Bound states of a network with five attractive vertices and four leads

The wires are EF, EJ, FI, GJ, HK of length 1; AB, AC, BD, CE, DG, DI, FH, IJ, KL of length 2. Half-infinite leads start at A, C, F and K. A continuous ψ has the energy ∫ψ′² + Σαψ(vertex)², with α = −2 at C and G; α = −1 at H, K and L; α = 0 at E, F, I and J; α = 1 at A, B and D. Count the levels λ = −κ² below the continuum, and bound them.

Bounds on λ and κ are rounded outwards (lower ones down, upper ones up), and for the supersolution κ coth κℓ is rounded down and κ/sinh κℓ up. Percentages and factors come from the printed bounds, and are rounded up.

For given vertex values, named after the vertices, the least energy is approached with ψ linear on the wires and nearly constant on the leads:

2A² + 2B² − C² + 5D²/2 + 5E²/2 + 5F²/2 − G²/2 + H²/2 + 2I² + 5J²/2 + K²/2 − L²/2 − AB − AC − BD − CE − DG − DI − 2EF − 2EJ − FH − 2FI − 2GJ − 2HK − IJ − KL
= −(1/2)(L + K)² + (K − H)² − (1/2)(H + F)² + 2(A − B/4 − C/4)² + (15/8)(B − C/15 − 4D/15)² − (17/15)(C + D/34 + 15E/34)² + 3(F − E/3 − I/3)² − (1/2)(G + D + 2J)² + (195/68)(D + E/195 − 34I/195 + 68J/195)² + (931/390)(E − 129I/931 − 8J/19)² + (8567/5586)(I − 2597J/8567)² + (30731/8567)J².

With four negative squares, there are exactly four negative levels.

Cutting every wire at its midpoint lowers all levels, and forcing ψ = 0 at a vertex's neighbours raises the lowest. Either way, each attractive vertex is left at the centre of a star, whose κ solves one equation.

vertex | cut star | pinned star
C | κ[1 + 2 tanh(κ)] = 2, κ ≤ 0.843 | κ[1 + 2 coth(2κ)] = 2, κ ≥ 0.583
G | κ[tanh(κ/2) + tanh(κ)] = 2, κ ≤ 1.362 | κ[coth(κ) + coth(2κ)] = 2, κ ≥ 0.742
H | κ[tanh(κ/2) + tanh(κ)] = 1, κ ≤ 0.888 | unbound: Σ1/ℓ = 3/2 ≥ 1
K | κ[1 + tanh(κ/2) + tanh(κ)] = 1, κ ≤ 0.562 | unbound: Σ1/ℓ = 3/2 ≥ 1
L | κ[tanh(κ)] = 1, κ ≤ 1.2 | κ[coth(2κ)] = 1, κ ≥ 0.957

So −1.86 ≤ λ₁ ≤ −0.915.

For given vertex values, the least energy plus κ²∫ψ² is a quadratic form. Its matrix Q has the diagonal α + κ×(leads) + Σκ coth κℓ and the off-diagonals −κ/sinh κℓ. At κ = 1.01, (κ coth κℓ, κ/sinh κℓ) is (1.318, 0.849) for ℓ = 1; (1.046, 0.273) for ℓ = 2. Rounded down and applied to (1, 1, 1, 1, 1, 1, 6, 3, 1, 2, 4, 24), Q gives

A: 4.102×1 − 0.273×(1 + 1) = 3.556
B: 3.092×1 − 0.273×(1 + 1) = 2.546
C: 1.102×1 − 0.273×(1 + 1) = 0.556
D: 4.138×1 − 0.273×(1 + 6 + 1) = 1.954
E: 3.682×1 − 0.273×1 − 0.849×(1 + 2) = 0.862
F: 4.692×1 − 0.849×(1 + 1) − 0.273×3 = 2.175
G: 0.364×6 − 0.273×1 − 0.849×2 = 0.213
H: 1.364×3 − 0.273×1 − 0.849×4 = 0.423
I: 3.410×1 − 0.273×(1 + 2) − 0.849×1 = 1.742
J: 3.682×2 − 0.849×(1 + 6) − 0.273×1 = 1.148
K: 2.374×4 − 0.849×3 − 0.273×24 = 0.397
L: 0.046×24 − 0.273×4 = 0.012

Such a positive vector with no negative row (a supersolution) makes Q positive semidefinite, so λ₁ ≥ −1.0201. In general Q has one negative pivot for each level below −κ². Take the pivots from A to L.

At κ = 1.005 they are 4.09, 3.07, 1.07, 4.10, 3.60, 4.48, 0.339, 1.34, 3.22, 1.30, 1.82, 0.00051, and at 1.004 the negative one is L's −0.00054, so −1.0101 ≤ λ₁ ≤ −1.0080.
At κ = 0.935 they are 3.90, 2.94, 0.873, 3.91, 3.43, 4.25, 0.234, 1.24, 3.03, 0.022, 1.57, −0.075, and at 0.934 the negative ones are J's −0.0032 and L's −0.073, so −0.8743 ≤ λ₂ ≤ −0.8723.
At κ = 0.629 they are 3.11, 2.43, 0.058, 3.16, 0.407, 1.47, −0.180, 0.765, 1.88, 1.07, −0.529, 0.025, and at 0.628 the negative ones are G's −0.18, J's −360 and L's −0.52, so −0.3957 ≤ λ₃ ≤ −0.3943.
At κ = 0.421 they are 2.65, 2.15, −0.431, 2.75, 3.19, 2.86, −0.401, 0.602, 1.86, 4.67, −0.510, 0.0020, and at 0.42 the negative ones are C's −0.43, G's −0.40, K's −0.51 and L's −0.0018, so −0.17725 ≤ λ₄ ≤ −0.17640.

Against those upper bounds, κ² of the deepest cut stars overstates the binding energies by at most 85%, 66%, 100% and a factor of 4.1, and the supersolution, with κ set just above the numerical ground state's, overstates the first by at most 1.3%.